The first gap of a non-separable two-dimensional optical lattice, without searching the zone

An atom in the infinite continuum has H = −(∂x² + 1.5∂y²) + V, of period 2π in each coordinate, with

V = −0.8 C₁ − 0.6 C₂ + 0.1 C₃
C₁ = cos x
C₂ = cos y
C₃ = cos 2x cos y

All quantities are dimensionless, and Eₙ(k) is the nth Bloch level. Bound Δ = min E₂(k) − max E₁(k).

Bounds are rounded outwards (lower ones down, upper ones up). Percentages and bounds on Δ come from the printed numbers.

First compare with separable potentials. For factors in [−1, 1], a product falls short of 1 by at most the sum of their shortfalls, and is at most the mean of their squares. Both bounds are exact at the origin:

−1 + cos 2x + cos y ≤ C₃ ≤ 1/2 + (1/4) cos 4x + (1/4) cos 2y
V ≥ V₋ = −0.1 − 0.8 cos x + 0.1 cos 2x − 0.5 cos y
V ≤ V₊ = 0.05 − 0.8 cos x + 0.025 cos 4x − 0.6 cos y + 0.025 cos 2y

Their bands are sums of one-dimensional bands, whose edges are periodic or antiperiodic levels. Leaving out the constants:

axis | V₋: band 1 starts above | V₋: band 2 starts above | V₊: band 1 ends below
x | −0.249 | 0.531 | −0.215
y | −0.080 | 0.602 | 0.051

So E₁ ≤ 0.05 − 0.215 + 0.051 = −0.114 and, exciting along y, E₂ ≥ −0.1 − 0.249 + 0.602 = 0.253. That proves Δ ≥ 0.367.

Next put walls at x, y = ±π. Every Bloch state is allowed by free (Neumann) walls, and every state within hard (Dirichlet) walls obeys any Bloch condition. So at all k, E₂ is at least the second free level N₂, and E₁ at most the first hard level D₁. The box's states separate by parity. Term by term V ≥ −(0.8×1 + 0.6×1 + 0.1×1) = −1.5, and subdividing the cell proves V ≥ v = −1.31.

The factor cosⁿ(x/2) vanishes on the walls, and has ⟨−∂x²⟩ = n²/(8n − 4) and ⟨cos hx⟩ = n!²/[(n − h)!(n + h)!]. The product with n = 2 and 1 has kinetic energy 1/3 + 3/8, and ⟨C₁⟩ = 2/3, ⟨C₂⟩ = 1/2 and ⟨C₃⟩ = 1/12. So D₁ ≤ −0.116, which with the bound from V₋ gives Δ ≥ 0.369.

N₂ is the least of the second all-even free level and the other parities' lowest ones. To see how one is bounded, take the lowest that is odd only in y.

function | kinetic energy t | mean square
f₁ = sin(y/2) | 0.375 | 1/2
f₂ = cos x sin(y/2) | 1.375 | 1/4
f₃ = sin(3y/2) | 3.375 | 1/2
f₄ = cos 2x sin(y/2) | 4.375 | 1/4
f₅ = cos x sin(3y/2) | 4.375 | 1/4
f₆ = cos 2x sin(3y/2) | 7.375 | 1/4
f₇ = cos 3x sin(y/2) | 9.375 | 1/4
f₈ = cos 3x sin(3y/2) | 12.375 | 1/4

C₁f₁ = f₂
C₂f₁ = −(1/2) f₁ + (1/2) f₃
C₃f₁ = −(1/2) f₄ + (1/2) f₆
Vf₁ = 0.3 f₁ − 0.8 f₂ − 0.3 f₃ − 0.05 f₄ + 0.05 f₆
C₁f₂ = (1/2) f₁ + (1/2) f₄
C₂f₂ = −(1/2) f₂ + (1/2) f₅
C₃f₂ = −(1/4) f₂ + (1/4) f₅ − (1/4) f₇ + (1/4) f₈
Vf₂ = −0.4 f₁ + 0.275 f₂ − 0.4 f₄ − 0.275 f₅ − 0.025 f₇ + 0.025 f₈

Orthogonal to f₁ and f₂, H ≥ t + v ≥ 3.375 − 1.31 = 2.065. So E = 0.35 is a lower bound if the Schur complement of H − E on f₁ and f₂ is nonnegative. Each other function lowers that by at most the product of its couplings over t + v − E, which leaves 1/2 × [[a, b], [b, c]], with
a = 0.325 − 0.09/1.715 − 0.00125/2.715 − 0.00125/5.715 ≥ 0.271
c = 0.65 − 0.1178125/2.715 − 0.0003125/7.715 − 0.0003125/10.715 ≥ 0.606
|b| = |−0.4 − 0.01/2.715| ≤ 0.404
As a > 0 and ac ≥ b², this level is at least 0.35. That is above the 0.253 from V₋.

In large bases of sines and cosines, Ritz's method and a Schur complement, with V ≥ −1.31 on the omitted functions, give:

walls | first function | its energy | lowest level | second level
free | 1 | 0 | [−0.370, −0.369] | [1.104, 1.105]
free | sin(y/2) | 0.675 | [0.37465, 0.37466] | –
free | sin(x/2) | 0.65 | [0.433, 0.434] | –
free | sin(x/2) sin(y/2) | 1.325 | [1.203, 1.204] | –
hard | cos(x/2) cos(y/2) | −0.075 | [−0.15839, −0.15838] | –

So N₂ ≥ 0.37465, from the sin(y/2) level, D₁ ≤ −0.15838, and Δ ≥ 0.53303. Conversely, E₂ ≤ 0.37466 at k = (0, 1/2) and E₁ ≥ −0.15839 at (1/2, 1/2), so Δ ≤ 0.53305. Reflected in the walls, a box's states are Bloch states, and here the walls lose nothing within the precision. Smaller bases, with at least one function for each level, fall short of that upper bound on Δ as follows.

kinetic energy up to | free functions | N₂ ≥ | D₁ ≤ | Δ ≥ | relative shortfall | time
1 | 5 | −0.29 | −0.07 | −0.22 | 141% | 7 ms
2.5 | 10 | 0.35 | −0.07 | 0.42 | 21% | 17 ms
5 | 17 | 0.37462 | −0.15758 | 0.53220 | 0.16% | 6 ms
10 | 33 | 0.37465 | −0.15838 | 0.53303 | 0.0038% | 9 ms

Moving one pair of walls to 0 and 2π gives N₂ ≥ −0.323 and D₁ ≤ 0.589 for x; N₂ ≥ −0.207 and D₁ ≤ 0.42 for y. Each of these fails to separate the bands.